Ground-space overlaps and the gap of a qutrit chain with a matrix-product ground state

On an infinite chain with the states |0⟩, |1⟩, |2⟩, Ω has amplitudes ⋯A(s₁)A(s₂)⋯, where
A(0) = [[1,1], [1,2]]
A(1) = [[2,1], [1,−1]]
A(2) = [[1,2], [−2,−1]]
In H = Σhᵢ, each h projects 2 adjacent sites on the kernel of their density matrix in Ω. Bound the bulk gap Δ.

All bounds are rounded outwards (lower ones down, upper ones up). Percentages come from the printed bounds.

The entries of A(s₁)A(s₂) give the 2-site states that occur in Ω:
(1,1): 2|00⟩ + 3|01⟩ − |02⟩ + 3|10⟩ + 5|11⟩ + 3|20⟩ + 4|21⟩ − 3|22⟩
(1,2): 3|00⟩ + |02⟩ + 4|10⟩ + |11⟩ + 3|12⟩ + 5|20⟩ − |21⟩
(2,1): 3|00⟩ + 4|01⟩ − 3|02⟩ + |11⟩ + 3|12⟩ − 3|20⟩ − 5|21⟩
(2,2): 5|00⟩ − |01⟩ − |10⟩ + 2|11⟩ + 3|12⟩ − 4|20⟩ − |21⟩ − 3|22⟩
They span 4 of 9 dimensions. Products of length 2 span all 2×2 matrices and 3 sites have exactly 4 zero-energy states. So on any longer stretch those differ only by their end indices, and Ω is the infinite chain's only one.

Lower bounds. Let εₘ be the least nonzero level of m consecutive terms with open ends. Terms more than 1 apart commute, so their products are ≥ 0, and ‖h‖ ≤ 1. Squaring the block and adding its translates, as Knabe did, then gives Δ ≥ (mεₘ − 1)/(m − 1). Gosset and Mozgunov's weights j(m + 1 − j) on the terms give (35/32)(ε₅ − 1/7) at m = 5. A semidefinite program also finds a γ for which H² − γH splits into positive m-term pieces and positive distant products, so Δ ≥ γ.
m | largest matrix | εₘ ≥ | Knabe | Gosset–Mozgunov | unknowns in the program | γ | seconds
2 | 27 | 0.5316 | 0.0632 | 0.0632 | 15 | 0.125 | 0.01
3 | 81 | 0.4563 | 0.184 | 0.217 | 276 | 0.327 | 0.1
4 | 243 | 0.4203 | 0.227 | 0.262 | 3003 | 0.344719 | 6
5 | 729 | 0.3995 | 0.249 | 0.280 | – | not run | 0.3

The transfer map E(X) = ΣA(s)XA(s)ᵀ is [[6,5,5,6], [1,−1,−2,−1], [1,−2,−1,−1], [6,3,3,6]] on X₁₁,X₁₂,X₂₁,X₂₂. From (x + 4)(x − 1)²(x − 12) = 0 its top eigenvalue is λ = 12, with left eigenvector L = [[6,3], [3,5]] and right R = diag(1, 1). The next in modulus is −4, so the correlation length is 0.910.

Inner products of n-site ground states are entries of Eⁿ:
E²: [[82,33,33,62], [−3,7,6,3], [−3,6,7,3], [78,39,39,66]]
E³: [[930,497,497,798], [13,−25,−26,−13], [13,−26,−25,−13], [942,471,471,786]]
E⁴: [[11362,5553,5553,9374], [−51,103,102,51], [−51,102,103,51], [11310,5655,5655,9426]]
They fix δ = ‖G_XY G_YZ − G_XYZ‖, where G projects on the zero-energy states of adjacent stretches X, Y, Z. Following Fannes, Nachtergaele and Werner, cover the chain by blocks XY of m terms, s = |X| = |Z| sites apart. Each is at least εₘ(1 − G), and those projectors add up to an operator with gap at least 1 − 2δ. Averaging over the s placements gives Δ ≥ (s/m)εₘ(1 − 2δ):
2+1+2 sites: δ ≤ 0.462, Δ ≥ (2/2)·0.5316·0.076 ≥ 0.0404
2+2+2 sites: δ ≤ 0.135, Δ ≥ (2/3)·0.4563·0.73 ≥ 0.222
3+2+3 sites: δ ≤ 0.121, Δ ≥ (3/4)·0.4203·0.758 ≥ 0.238
3+3+3 sites: δ ≤ 0.0408, Δ ≥ (3/5)·0.3995·0.9184 ≥ 0.220
Nachtergaele's martingale method instead sorts an excitation by the leftmost site Z at which it leaves the ground space. If YZ has n sites and m terms, X is infinite and δ√n < 1, then Δ ≥ εₘ(1 − δ√n)²/m:
∞+2+1 sites: δ ≤ 0.127, δ√3 ≤ 0.22, Δ ≥ 0.5316·0.78²/2 ≥ 0.161
∞+3+1 sites: δ ≤ 0.0434, δ√4 ≤ 0.087, Δ ≥ 0.4563·0.913²/3 ≥ 0.126
∞+4+1 sites: δ ≤ 0.0144, δ√5 ≤ 0.033, Δ ≥ 0.4203·0.967²/4 ≥ 0.0982
∞+5+1 sites: δ ≤ 0.00479, δ√6 ≤ 0.012, Δ ≥ 0.3995·0.988²/5 ≥ 0.0779

One site has density matrix [[55,25,4], [25,46,1], [4,1,31]]/132. A single mode Σₓe^(ikx)(Oₓ − ⟨O⟩)Ω is orthogonal to Ω, so Δ is at most its energy f/S, where f and S are the Fourier sums over all x of ⟨O₀†HOₓ⟩ and of the connected Cₓ = ⟨O₀†Oₓ⟩. Cₓ and S come from unrounded values:
O | ⟨O⟩ | C₀, C₁, C₂ | f | k | S | Δ ≤
|0⟩⟨0| | 5/12 | 35/144, 1/16, −1/48 | 0.291 + 0.216 cos k | 2π/3 | 109/504 | 0.847
|0⟩⟨1| | 25/132 | 0.313, 2/121, −5/4356 | 0.418 + 0.0293 cos k | 0 | 0.345 | 1.30
|0⟩⟨2| | 1/33 | 0.234, 0.0161, 95/52272 | 0.314 + 0.0118 cos k | 0 | 0.270 | 1.21
|1⟩⟨0| | 25/132 | 0.381, 2/121, −5/4356 | 0.382 − 0.0312 cos k | 0 | 0.413 | 0.850
|1⟩⟨1| | 23/66 | 989/4356, 0.0193, 0.00335 | 0.311 + 0.0744 cos k | π | 0.196 | 1.21
|1⟩⟨2| | 1/132 | 0.235, −0.0569, 0.0248 | 0.3155 − 0.04427 cos k | π | 0.4215 | 0.854
|2⟩⟨0| | 1/33 | 0.416, 0.0161, 95/52272 | 0.4109 − 0.02912 cos k | 0 | 0.4517 | 0.846
|2⟩⟨1| | 1/132 | 0.348, −0.0569, 0.0248 | 0.412 − 0.0328 cos k | π | 0.535 | 0.832
|2⟩⟨2| | 31/132 | 0.180, 8/1089, 2/3267 | 0.2590 + 0.04804 cos k | π | 311/1872 | 1.27
Optimizing a plane wave of one tensor that replaces the A's on 1, 2, 3, 4, 5 sites (8, 24, 72, 216, 648 parameters, 2 s) gives Δ ≤ 0.358, 0.344803, 0.344760, 0.344758, 0.344758 at k = π.

So 0.344719 ≤ Δ ≤ 0.344758, a width of 0.011% of the upper bound. Overlapping blocks reach 69% of the upper bound, and the martingale method 47%.